A particle on a triangle with three tails with one lead

A particle hops with amplitude −1 along the bonds 1–2, 1–3, 1–4, 2–3, 2–5, 3–6, and along semi-infinite chains: one at site 1. The graph's sites have energies ε, and the chains' sites 0. Is the bottom of the spectrum, E₀, a bound state below the band edge −2?
  (a) ε = (0, 1, 0, 0, 1, 0)
  (b) ε = (0, 2, 3, 3, 1, 3)
  (c) ε = (0, 1, 0, 0, 1, 1)
  (d) ε = (0, 0, 0, 0, 0, 0)

Bounds are rounded outwards (lower ones down, upper ones up). Percentages come from the rounded numbers as printed.

(a) No hopping is positive, so for any positive ψ, H minus the ratios Hψ/ψ is a sum of squares. The least ratio is therefore a lower bound, even if ψ is not normalizable. Let ψ change by a factor x with each step out along a chain, where the ratio is then −x − 1/x. With x = 6/11 and ψ = (28, 17, 23, 12, 5, 10), Hψ on the graph is
  −17 − 23 − 12 − 168/11 = −740/11, 17 − 28 − 23 − 5 = −39, −28 − 17 − 10 = −55, −28, 5 − 17 = −12, −23
The least ratio is −185/77 there and −157/66 outside, so E₀ ≥ −185/77 ≥ −2.4026.

For an upper bound, take x = 1/2 and ψ = (5, 3, 4, 2, 1, 2). A chain at site i has the amplitudes ψᵢx, ψᵢx², …, which add ψᵢ²x²/(1 − x²) to the squared norm and −2ψᵢ²x/(1 − x²) to the energy. Over the chains Σψᵢ² = 25, so ⟨H⟩ = [−2(15 + 20 + 10 + 12 + 3 + 8) + 9 + 1 − 25·(4/3)]/[59 + 25·(1/3)] = −239/101 ≤ −2.3663. As that is below −2, the particle binds.

Hence −2.4026 ≤ E₀ ≤ −2.3663, a gap of 9.9% of the trial state's binding energy (2.3663 − 2 = 0.3663). Numerically (uncertified) E₀ ≈ −2.3733, so the lower bound has 81% of the slack.

(b) With x = 1 and ψ = (5, 2, 2, 1, 1, 1), Hψ is
  −2 − 2 − 1 − 5 = −10, 4 − 5 − 2 − 1 = −4, 6 − 5 − 2 − 1 = −2, 3 − 5 = −2, 1 − 2 = −1, 3 − 2 = 1
The least ratio is −2 there and −2 outside, so E₀ ≥ −2. So nothing binds below the band. Long waves on a chain approach −2, so E₀ = −2.

(c) With x = 5/9 and ψ = (28, 17, 22, 12, 6, 7), Hψ is
  −17 − 22 − 12 − 140/9 = −599/9, 17 − 28 − 22 − 6 = −39, −28 − 17 − 7 = −52, −28, 6 − 17 = −11, 7 − 22 = −15
The least ratio is −599/252 there and −106/45 outside, so E₀ ≥ −599/252 ≥ −2.3770.

For an upper bound, take x = 4/7 and ψ = (5, 3, 4, 2, 1, 1). Over the chains Σψᵢ² = 25, so ⟨H⟩ = [−2(15 + 20 + 10 + 12 + 3 + 4) + 9 + 1 + 1 − 25·(56/33)]/[56 + 25·(16/33)] = −5261/2248 ≤ −2.3403. As that is below −2, the particle binds.

Hence −2.3770 ≤ E₀ ≤ −2.3403, a gap of 11% of the trial state's binding energy (2.3403 − 2 = 0.3403). Numerically E₀ ≈ −2.3439, so the lower bound has 90% of the slack.

(d) With x = 1/2 and ψ = (12, 10, 10, 5, 4, 4), Hψ is
  −10 − 10 − 5 − 6 = −31, −12 − 10 − 4 = −26, −12 − 10 − 4 = −26, −12, −10, −10
The least ratio is −13/5 there and −5/2 outside, so E₀ ≥ −13/5 = −2.6.

For an upper bound, take x = 1/2 and ψ = (6, 5, 5, 2, 2, 2). Over the chains Σψᵢ² = 36, so ⟨H⟩ = [−2(30 + 30 + 12 + 25 + 10 + 10) − 36·(4/3)]/[98 + 36·(1/3)] = −141/55 ≤ −2.5636. As that is below −2, the particle binds.

Hence −2.6 ≤ E₀ ≤ −2.5636, a gap of 6.5% of the trial state's binding energy (2.5636 − 2 = 0.5636). Numerically E₀ ≈ −2.5670, so the lower bound has 91% of the slack.